Cutting peropyrene into fragments: lower bounds in the Hubbard model

The molecule is C₂₆H₁₄, with the SMILES c1cc2ccc3c4ccc5cccc6ccc(c7ccc(c1)c2c37)c4c56. Its 26 carbons, numbered in that order, have one π orbital each, and the 32 bonds are 1–2–…–22, 23–24, 25–26, 1–22, 3–23, 6–24, 7–25, 10–26, 14–26, 17–25, 18–24 and 21–23. The Hamiltonian is H = −t Σ hᵢⱼ + U Σ nᵢ↑nᵢ↓, where hᵢⱼ = Σσ (c†ᵢσ cⱼσ + h.c.) hops along a bond. Here t = 1 and U = 12, so energies are in units of t.

We bound E₀, the lowest energy of this finite lattice model with 26 π electrons, using interacting pieces of at most six atoms.

Bounds are rounded outwards (lower ones down, upper ones up, after a tiny safety margin that can shift even round values). Gaps and percentages come from the printed numbers.

From above, the best determinant found, which breaks spin symmetry with |n↑ − n↓| up to 0.97, gives −5.276 and a matrix-product state of bond dimension 300 gives E₀ ≤ −6.783, with a hopping energy of −13.3. For a lower bound, put xᵢ = nᵢ − 1 and qᵢ = xᵢ²/2. Since Σxᵢ = 0, the on-site terms equal 12Σqᵢ. If H is cut into pieces, E₀ is at least the sum of their lowest eigenvalues, each taken over all electron numbers N and spins S (Anderson's bound).

Start with the bonds. Each term is shared equally among those of the 32 pieces that contain it. Like pieces share a row.

piece | how many | N, S | energy ≥
−h₁₂ + 6(q₁ + q₂) | 8 | 2, 0 | −0.6056
−h₂₃ + 6q₂ + 4q₃ | 12 | 2, 0 | −0.7016
−h₃,₂₃ + 4(q₃ + q₂₃) | 12 | 2, 0 | −0.8285

So E₀ ≥ −8×0.6056 − 12×0.7016 − 12×0.8285 = −23.2060. The pieces' ground states disagree: ⟨q₃⟩ is 0.055 in {2, 3} but 0.073 in {3, 23} (the symmetry-averaged trial state has 0.024). Moving a little of a term to the piece where it contributes the higher energy raises the sum.

The next table tunes the shares, then adds a free-electron piece that spans the whole graph (its minimum is −Σ|one-electron levels|), and then lets overlapping pieces trade terms Sᵢ·Sⱼ, xᵢxⱼ and longer hops that cancel in the sum.

pieces | how many | atoms in each | equal | tuned | free piece | trades | gap/hopping energy | seconds
bonds | 32 | 2 | −23.21 | −22.90 | −22.24 | −22.24 | 116% | 1.4
stars (an atom and its neighbours) | 26 | 3–4 | −12.16 | −8.71 | −8.71 | −8.62 | 14% | 4.3
connected triples | 50 | 3 | −13.92 | −11.03 | −11.03 | −10.99 | 32% | 7.5
hexagons | 7 | 6 | −9.61 | −9.44 | −9.44 | −9.43 | 20% | 10
connected sets of four | 92 | 4 | −13.29 | −8.39 | −8.39 | −8.09 | 9.8% | 40
bonds with all their neighbours | 32 | 4–6 | −11.35 | −7.86 | −7.86 | −7.62 | 6.3% | 68

For the bonds with all their neighbours, the three steps remove 76%, 0% and 5% of the equal shares' gap. The stars end above the hexagons, although the latter have up to six atoms.

Here is a whole certificate on the bonds with all their neighbours, with the shares from the column “tuned” rounded. Four pieces are left with no terms. Copies are images under the symmetries of H. A piece's slack is its mean in the symmetry-averaged trial state less its bound.

piece | copies | N, S | energy ≥ | slack
−0.15(h₁₂ + h₃₄) − 0.3h₂₃ − 0.1h₃,₂₃ + 0.1q₁ + 3.85q₂ + 2.8q₃ + 0.25q₄ + 0.05q₂₃ | 4 | 5, 1/2 | −0.171 | 0.025
−0.55h₁₂ − 0.3h₁,₂₂ − 0.25h₂₃ + 5.9q₁ + 6.65q₂ − 0.05q₃ + 0.4q₂₂ | 4 | 4, 0 | −0.285 | 0.027
−0.4h₂₃ − 0.8h₃₄ − 0.35h₃,₂₃ − 0.5h₄₅ + q₂ + 7.75q₃ + 11.3q₄ + 0.45q₅ − 0.05q₂₃ | 4 | 5, 1/2 | −0.506 | 0.062
−0.05(h₂₃ + h₃₄ + h₂₁,₂₃ + h₂₃,₂₄) − 0.1h₃,₂₃ + 0.1q₂ + 1.15q₃ + 0.05(q₄ + q₂₁ + q₂₄) + 1.5q₂₃ | 4 | 6, 0 | −0.062 | 0.012
−0.4(h₃,₂₃ + h₂₁,₂₃) − 0.3(h₆,₂₄ + h₁₈,₂₄) − 0.7h₂₃,₂₄ + 0.3(q₃ + q₂₁) + 0.25(q₆ + q₁₈) + 8.9q₂₃ + 7.2q₂₄ | 2 | 6, 0 | −0.507 | 0.096
−0.5h₄₅ − 0.9h₅₆ − 0.4(h₆₇ + h₆,₂₄) + 0.4q₄ + 11.4q₅ + 9.1q₆ + 0.35(q₇ + q₂₄) | 4 | 5, 1/2 | −0.539 | 0.074
0.2(q₆ + q₇) | 2 | 2, 0 or 2, 1 | −0.001 | 0.010
−0.1(h₅₆ + h₆₇ + h₁₈,₂₄ + h₂₃,₂₄) − 0.2h₆,₂₄ + 0.15q₅ + 2(q₆ + q₂₄) + 0.05(q₇ + q₁₈ + q₂₃) | 4 | 6, 0 | −0.167 | 0.034

So E₀ ≥ −4×0.171 − 4×0.285 − 4×0.506 − 4×0.062 − 2×0.507 − 4×0.539 − 2×0.001 − 4×0.167 = −7.936. The slacks of all copies add up to 1.148, which is this certificate's gap up to rounding, and 26% of that lies in the piece on {4, 5, 6, 7, 24} and its images. The best entry in the table of all the cuts gives −7.62 ≤ E₀ ≤ −6.783.